Bazley's bounds for two electrons on a 3-sphere

Two electrons on the surface of a 3-sphere in ℝ⁴ have H = −½(∇₁² + ∇₂²) + V, with V = 2/r along the chord r, for unit radius. For a radius of 2 bohr the energy is E/4 hartree. E is the second level of symmetry ¹Fᵉ, whose states are functions of r times (ζ₁z₂ − ζ₂z₁)(ζ₁² − ζ₂²), with ζ = x + iy.

Bounds are rounded outwards (lower ones down, upper ones up). Gaps and other percentages come from the printed numbers.

Write the state as f(r) times the free state with orbital momenta 1 and 3. On f, H = 9 + K + V, and means ⟨…⟩ have the weight r⁶(4 − r²)^(5/2) on [0, 2]. Here Krᵏ = ¼k(k + 12) rᵏ − k(k + 5) rᵏ⁻², so Kr² = −14 + 7r² and Kr⁴ = −36r² + 16r⁴. ⟨Krᵏ⟩ = 0 and ⟨r⟩ = μ = (65536/15015)/π ≈ 1.389328 give ⟨r⁻¹⟩ = (13/24)μ, ⟨r²⟩ = 2, ⟨r³⟩ = (32/15)μ, ⟨r⁴⟩ = 9/2, ⟨r⁵⟩ = (256/51)μ, ⟨r⁶⟩ = 11, ⟨r⁷⟩ = (4096/323)μ, ⟨r⁸⟩ = 143/5 and ⟨r⁹⟩ = (32768/969)μ.

K has eigenfunctions f₀ = 1, f₁ = 1 − (1/2)r² and f₂ = 1 − (8/7)r² + (2/7)r⁴, at 0, 7 and 16, and ⟨f₁²⟩ = ⟨1 − r² + (1/4)r⁴⟩ = 1 − 2 + 9/8 = 1/8 and ⟨f₂²⟩ = ⟨1 − (16/7)r² + (92/49)r⁴ − (32/49)r⁶ + (4/49)r⁸⟩ = 1 − 32/7 + 414/49 − 352/49 + 572/245 = 1/35. If P projects on the first n, Schwarz's inequality gives Bazley's V ≥ P(PV⁻¹P)⁻¹P. K plus this smaller operator is an n × n matrix with all other levels untouched, so its levels are lower bounds. V⁻¹ = r/2 needs
⟨f₀|r|f₀⟩ = ⟨r⟩ = μ
⟨f₀|r|f₁⟩ = ⟨r − (1/2)r³⟩ = μ − (16/15)μ = −(1/15)μ
⟨f₁|r|f₁⟩ = ⟨r − r³ + (1/4)r⁵⟩ = μ − (32/15)μ + (64/51)μ = (31/255)μ
⟨f₀|r|f₂⟩ = ⟨r − (8/7)r³ + (2/7)r⁵⟩ = μ − (256/105)μ + (512/357)μ = −(1/255)μ
⟨f₁|r|f₂⟩ = ⟨r − (23/14)r³ + (6/7)r⁵ − (1/7)r⁷⟩ = μ − (368/105)μ + (512/119)μ − (4096/2261)μ = −(67/4845)μ
⟨f₂|r|f₂⟩ = ⟨r − (16/7)r³ + (92/49)r⁵ − (32/49)r⁷ + (4/49)r⁹⟩ = μ − (512/105)μ + (23552/2499)μ − (131072/15827)μ + (131072/47481)μ = (6493/237405)μ.
Normalized, V⁻¹ ≈ [[0.6947, −0.1310, −0.01612], [−0.1310, 0.6756, −0.1607], [−0.01612, −0.1607, 0.6650]], which is inverted before rounding.
For n = 2, inverting and adding K gives [[1.4942, 0.2897], [0.2897, 8.5363]], with second eigenvalue 5.01525 + √(3.52105² + 0.2897²) ≈ 8.548 < 16, so E − 9 ≥ 8.548.
For n = 3, inverting and adding K gives [[1.5022, 0.3182, 0.1133], [0.3182, 8.6379, 0.4037], [0.1133, 0.4037, 17.6042]], with second eigenvalue 8.633 < 27, so E − 9 ≥ 8.633.

From above, ⟨1/r − (1/2)r⟩ = (13/24)μ − (1/2)μ = (1/24)μ and ⟨1/r − r + (1/4)r³⟩ = (13/24)μ − μ + (8/15)μ = (3/40)μ give the Ritz matrix [[1.505, 0.327], [0.327, 8.667]], with second eigenvalue 5.086 + √(3.581² + 0.327²) ≈ 8.682. Here are the bounds on E − 9, with gaps relative to V's shift of this level, about 1.65.
n | lower | upper | gap
2 | 8.548 | 8.683 | 8.2%
3 | 8.633 | 8.657 | 1.5%
4 | 8.6477 | 8.6545 | 0.41%
8 | 8.65368 | 8.65398 | 0.018%
16 | 8.6539547 | 8.6539638 | 0.00055%
32 | 8.65396334 | 8.65396356 | 1.3×10⁻⁵%
The last step divides the gap by 0.00055/(1.3×10⁻⁵) ≈ 42 ≈ 2^5.4, and 95% of the rest is the lower bound's, measured from the middle of the final enclosure. Even functions miss the cusp f′(0)/f(0) = 1/3. Inner projections and Rayleigh–Ritz on 6 powers of r, odd ones included (30 ms), give 8.6539635477 ≤ E − 9 ≤ 8.6539635508. Altogether 17.6539635477 ≤ E ≤ 17.6539635508.